Choosing moments to bound the energy of a seven-site cluster with 10 bonds in the Hubbard model

The seven sites have one orbital each, and the 10 bonds are 1–2–…–7, 1–4, 1–6, 2–4 and 2–5. The Hamiltonian is H = −t Σ hᵢⱼ + U Σ nᵢ↑nᵢ↓, where hᵢⱼ = Σσ (c†ᵢσ cⱼσ + h.c.) hops along a bond. Here t = −1 and U = 8, so energies are in units of |t|.

E₀ is the lowest energy of this finite lattice model with eight electrons. Which of nine families of constraints raise a lower bound on it most?

Bounds are rounded outwards (lower ones down, upper ones up), and in the table of candidates, shares between 1.5% and 2% are rounded down. Unless stated otherwise, gaps and percentages come from the printed numbers.

The one-electron levels are −2.471, −1 (twice), 0 (twice), 1.261 and 3.210, so eight free electrons leave an open shell, with two in the two orbitals at 0, at a total of −8.94. With the interaction, the best determinant found, with Sᶻ = 1, gives E₀ ≤ 4.206, and a Lanczos vector of spin 1 over 1225 determinants gives E₀ ≤ 3.230. Their difference, 0.976, serves as the correlation energy.

A ground state makes the matrix ⟨A†B⟩ positive semidefinite for A, B in any list of operators, and has ⟨A†(Σnᵢ − 8)⟩ = 0, so the least ⟨H⟩ under these conditions is a lower bound. The first list has 1, cᵢσ, nᵢ, nᵢ↑nᵢ↓, cᵢ↑cᵢ↓, the spins Sᵢ and their adjoints. Averaging over spin rotations and the four permutations of the sites that preserve H leaves 92 unknown moments, and the bound is −0.942. No state has the optimal moments found. They make site 6 empty, single and double with probabilities p₀ = 0.000, p₁ = 1.000 and p₂ = 0.000, for which Cauchy–Schwarz limits √(⟨h₁₆⟩² + ⟨h₅₆⟩² + ⟨h₆₇⟩²) to √(8p₁)(√p₀ + √p₂) = 0.00, yet they have √(0.843² + 0.843² + 1.474²) = 1.90.

At site 1 the equations of motion are
  [c₁↑, H] = c₂↑ + c₄↑ + c₆↑ + 8n₁↓c₁↑,
  [n₁↓c₁↑, H] = 8n₁↓c₁↑ + (n₁↓c₂↑ − S⁻₁c₂↓ + c†₂↓c₁↑c₁↓) + (n₁↓c₄↑ − S⁻₁c₄↓ + c†₄↓c₁↑c₁↓) + (n₁↓c₆↑ − S⁻₁c₆↓ + c†₆↓c₁↑c₁↓).
They suggest some of these nine candidates, each taken together with adjoints, spin-rotated images and i ↔ j:
- Hubbard operators: nᵢ↓cᵢ↑ on the 7 sites
- bond hops: c†ᵢσ cⱼσ′ on the 10 bonds
- bond pairs: cᵢσ cⱼσ′ on the 10 bonds
- spin-dressed electrons: Sᶻᵢcⱼ↑ + S⁻ᵢcⱼ↓ on the 10 bonds
- charge-dressed electrons: nᵢcⱼ↑ on the 10 bonds
- spin-3/2 operators: S⁺ᵢcⱼ↓ on the 10 bonds
- assisted hops: Σσ (nᵢ,−σ − ½)c†ᵢσ cⱼσ on the 10 bonds
- distant hops: c†ᵢσ cₖσ′ on the 7 pairs i, k two bonds apart
- two-site density matrices: ρ ⪰ 0 on the 10 bonds

Each round tries every candidate left. The table gives the share of the remaining gap that it closes, and the best is kept. A row ends when its family is kept. We stop after six rounds. Figures for sets whose bounds aren't printed use unrounded values.

candidate | round 1 | round 2 | round 3 | round 4 | round 5 | round 6
Hubbard operators | 74%
bond hops | 57% | 9% | 6% | 9% | 8% | 24%
bond pairs | 31% | 0.5% | 0% | <0.1% | 0.1% | 0.4%
spin-dressed electrons | 0% | 62%
charge-dressed electrons | 26% | 20% | 13% | 15%
spin-3/2 operators | 0% | 0% | 18% | 4% | 3% | 0.3%
assisted hops | 43% | 7% | 1.7% | 10% | 14%
distant hops | <0.1% | 0.4% | 23%
two-site density matrices | 37% | 14% | 1.9% | 3% | 3% | 1.7%

round | added | moments | largest block | seconds for the kept set | E₀ ≥ | gap/correlation energy
1 | Hubbard operators | 126 | 10 | 0.05 | 2.131 | 113%
2 | spin-dressed electrons | 246 | 19 | 0.1 | 2.813 | 43%
3 | distant hops | 302 | 19 | 0.1 | 2.910 | 33%
4 | charge-dressed electrons | 459 | 28 | 0.3 | 2.958 | 28%
5 | assisted hops | 696 | 35 | 0.5 | 2.997 | 24%
6 | bond hops | 815 | 44 | 0.8 | 3.052 | 18%

The spin-dressed electrons work together with the Hubbard operators: they raise the bound by under 0.001 in round 1, but by 0.682 in round 2. Once the Hubbard operators are in, the gain from bond hops falls from 2.382 to 0.103. Leaving one family out of the final set multiplies its gap by 2.2 (Hubbard operators), 2.0 (spin-dressed electrons), 1.57 (distant hops), 1.13 (charge-dressed electrons), 1.41 (assisted hops) and 1.31 (bond hops).

Here are some uncertified moments of the optima found, beside the symmetry-averaged trial state's. Spin correlations are left out where the energy needn't fix them yet.

moment | round 1 | round 2 | round 6 | trial state
⟨n₁⟩ | 1.125 | 1.095 | 1.111 | 1.103
⟨n₂⟩ | 1.222 | 1.302 | 1.294 | 1.312
⟨n₃⟩ | 1.103 | 1.099 | 1.104 | 1.108
⟨n₆⟩ | 1.145 | 1.076 | 1.062 | 1.043
⟨n₇⟩ | 1.056 | 1.031 | 1.024 | 1.018
⟨n₁↑n₁↓⟩ | 0.142 | 0.122 | 0.140 | 0.133
⟨n₂↑n₂↓⟩ | 0.257 | 0.327 | 0.322 | 0.341
⟨n₃↑n₃↓⟩ | 0.122 | 0.122 | 0.127 | 0.130
⟨n₆↑n₆↓⟩ | 0.174 | 0.112 | 0.103 | 0.083
⟨n₇↑n₇↓⟩ | 0.072 | 0.050 | 0.044 | 0.040
⟨h₁₂⟩ | −0.638 | −0.561 | −0.573 | −0.575
⟨h₁₆⟩ | −0.686 | −0.592 | −0.559 | −0.450
⟨h₂₃⟩ | −0.753 | −0.668 | −0.632 | −0.620
⟨h₂₄⟩ | −0.848 | −1.083 | −1.079 | −1.117
⟨h₆₇⟩ | −0.911 | −0.804 | −0.787 | −0.817
⟨S₁·S₂⟩ | – | −0.136 | −0.092 | −0.099
⟨S₁·S₆⟩ | – | −0.288 | −0.182 | −0.158
⟨S₂·S₃⟩ | – | −0.169 | −0.135 | −0.119
⟨S₂·S₄⟩ | – | −0.263 | −0.265 | −0.266

The mean occupations per one-electron orbital, each rounded on its own, are:

level | round 1 | round 2 | round 6 | trial state
−2.471 | 1.999 | 1.889 | 1.849 | 1.815
−1.000 | 1.636 | 1.710 | 1.705 | 1.695
0.000 | 1.058 | 0.975 | 1.003 | 1.007
1.261 | 0.488 | 0.482 | 0.472 | 0.517
3.210 | 0.127 | 0.259 | 0.264 | 0.264

With the multipliers checked in interval arithmetic, the families kept give 3.052 ≤ E₀ ≤ 3.230. For other values of U, here is the bracket with the first list and Hubbard operators, and the share of it that one more family closes.

U | −8 | −2 | 1 | 2 | 4 | 16
E₀ ≤ | −34.874 | −14.500 | −6.960 | −5.155 | −1.995 | 12.144
E₀ ≥ | −35.746 | −14.931 | −7.192 | −5.601 | −2.790 | 10.973
bond hops | 6% | 0.3% | 0.3% | 4% | 11% | 5%
bond pairs | 0% | 0% | 0% | 0% | <0.1% | 0.1%
spin-dressed electrons | 12% | 17% | 72% | 70% | 66% | 61%
charge-dressed electrons | 46% | 33% | 11% | 14% | 19% | 22%
spin-3/2 operators | 0% | 0% | 0% | 0% | 0% | 0%
assisted hops | 11% | 0% | 0% | 0.1% | 2% | 20%
distant hops | 0% | 0% | 0% | 0% | 1% | 0.2%
two-site density matrices | 6% | 0.2% | 0.1% | 1% | 6% | 24%